Lower bounds from smaller clusters, for charges (+3, +2, −2, −3) of masses (5, 3, 1, 1) in a plane

Four point charges move in a continuous plane, with H = Σ pᵢ²/2mᵢ + Σᵢ<ⱼ qᵢqⱼ/rᵢⱼ and ħ = 1. Particles 1 to 4 have charges +3, +2, −2, −3 and masses 5, 3, 1, 1. E is the bottom of the spectrum, at zero total momentum. Labels such as 13 name groups of particles. Bound E by splitting H.

Bounds are rounded outwards (lower ones down, upper ones up). Gaps, and percentages of them, come from the printed numbers.

If H is split into pieces, E is at least the sum of their ground energies. An attraction −g/r with kinetic energy νk²/2, where the momentum k is conjugate to the separation, has the ground energy −2g²/ν. An isolated pair has ν = 1/mᵢ + 1/mⱼ:
attracting pairs | g | ν | energy alone
13 | 6 | 1.2 | −60
14 | 9 | 1.2 | −135
23 | 4 | 4/3 | −24
24 | 6 | 4/3 | −54

Drop the repulsions (12, 34) and divide each particle's kinetic energy equally among its attractions. Rounded down, the pairs get ν₁₃ = ν₁₄ = 0.6; ν₂₃ = ν₂₄ = 2/3, so E ≥ −2[36/0.6 + 81/0.6 + 16/(2/3) + 36/(2/3)] = −546.00. Better, particle 1 gives 0.07 to 13 and 0.93 to 14; 2 gives all to 24; 3 gives 0.59 to 13 and 0.41 to 23; 4 gives 0.73 to 14 and 0.27 to 24. Then ν₁₃ = 0.604; ν₁₄ = 0.916; ν₂₃ = 0.41; ν₂₄ = 0.6033, and E ≥ −2[36/0.604 + 81/0.916 + 16/0.41 + 36/0.6033] ≥ −493.46.

At zero total momentum p₁ can be eliminated, and any combination Σcₙpₙ with cⱼ − cᵢ = 1 (and c₁ = 0) is conjugate to the separation of i and j. A semidefinite program picks
k₁₃ = 0.242p₂ + p₃ + 0.11p₄, ν₁₃ = 0.889
k₁₄ = 0.352p₂ + 0.186p₃ + p₄, ν₁₄ = 1.024
k₂₃ = −0.375p₂ + 0.625p₃ − 0.081p₄, ν₂₃ = 0.653
k₂₄ = −0.562p₂ − 0.152p₃ + 0.438p₄, ν₂₄ = 0.83
To three decimals, Σνk² is 0.533p₂² + 1.199p₃² + 1.198p₄² + 0.4p₂·p₃ + 0.399p₂·p₄ + 0.4p₃·p₄, and twice the kinetic energy is 0.533p₂² + 1.2p₃² + 1.2p₄² + 0.4p₂·p₃ + 0.4p₂·p₄ + 0.4p₃·p₄. Unrounded, the latter minus the former is positive semidefinite. So E ≥ −2[36/0.889 + 81/1.024 + 16/0.653 + 36/0.83] ≥ −374.95.

A triple can also keep part of a repulsion. Each takes a positive part of the kinetic form, which fixes its three ν (rounded here, with their shares of the isolated values; the rest of each is spent in triples that lack that pair). Its energy is at least inf (hφ)/φ for its Hamiltonian h and any φ > 0 (Barta). Here log φ is a polynomial of 255 terms in compactified distances, and Bernstein expansions verify the infimum. With optimized shares:
134: potential −4.8/r₁₃ − 3.87/r₁₄ + 5.1/r₃₄, with ν₁₃ = 0.7135 (59%), ν₁₄ = 0.4663 (39%), ν₃₄ = 0.5635 (28%). Its pair 13 alone would have −64.58, and the triple is above −67.389.
234: potential −1.6/r₂₃ − 0.66/r₂₄ + 0.9/r₃₄, with ν₂₃ = 0.3855 (29%), ν₂₄ = 0.1333 (10%), ν₃₄ = 0.0881 (4.4%). Its pair 23 alone would have −13.28, and the triple is above −13.571.
123: potential −1.2/r₁₃ − 2.4/r₂₃ + 0.96/r₁₂, with ν₁₃ = 0.3766 (31%), ν₂₃ = 0.6440 (48%), ν₁₂ = 0.0652 (12%). Its pair 23 alone would have −17.89, and the triple is above −23.386, by a smaller φ of 71 terms.
124: potential −5.13/r₁₄ − 5.34/r₂₄ + 5.04/r₁₂, with ν₁₄ = 0.7284 (61%), ν₂₄ = 1.0195 (76%), ν₁₂ = 0.1515 (28%). Its pair 14 alone would have −72.26, and the triple is above −89.134, by a smaller φ of 71 terms.
So E ≥ −67.389 − 13.571 − 23.386 − 89.134 ≥ −193.48.

From above, 200 correlated Gaussians give E ≤ −165.47, in ball arithmetic. Relative to that energy:
pieces | E ≥ | gap | seconds
pairs, equal shares | −546.00 | 230% | –
pairs, tuned shares | −493.46 | 198% | –
pairs, mixed momenta | −374.95 | 127% | 0.04
triples | −193.48 | 17% | 280
Thus −193.48 ≤ E ≤ −165.47, from the row for triples. Triples close 87% of the gap that pairs leave.

The rest is uncertified. The triples' own trial energies add up to −183.28, so up to about 36% of their gap comes from bounding them, and the rest from the splitting. With the repulsions dropped, the best triples would give about −356. In the Gaussian state the repulsion is 51.6 (12) and 49.7 (34), or 48% of the pairs' gap of 209.48. Each triple's mean in that state exceeds its bound. The last column is the loss, relative to |E|, of the best splitting without that triple and its copies.
triple | mean | excess, over all copies | loss without it
134 | −59.240 | 8.149 | 22%
234 | −9.958 | 3.613 | 0.95%
123 | −18.730 | 4.656 | 1.8%
124 | −77.547 | 11.587 | 36%

The relaxations' optimal ⟨1/r⟩, beside the Gaussian state's:
pairs | coupling | pairs' optimum | triples' optimum | Gaussians
12 | +6 | dropped | 8.8 | 8.60
13 | −6 | 27.0 | 14 | 11.6
14 | −9 | 35.2 | 25 | 27.5
23 | −4 | 24.5 | 14 | 11.7
24 | −6 | 28.9 | 15 | 11.4
34 | +6 | dropped | 6.8 | 8.29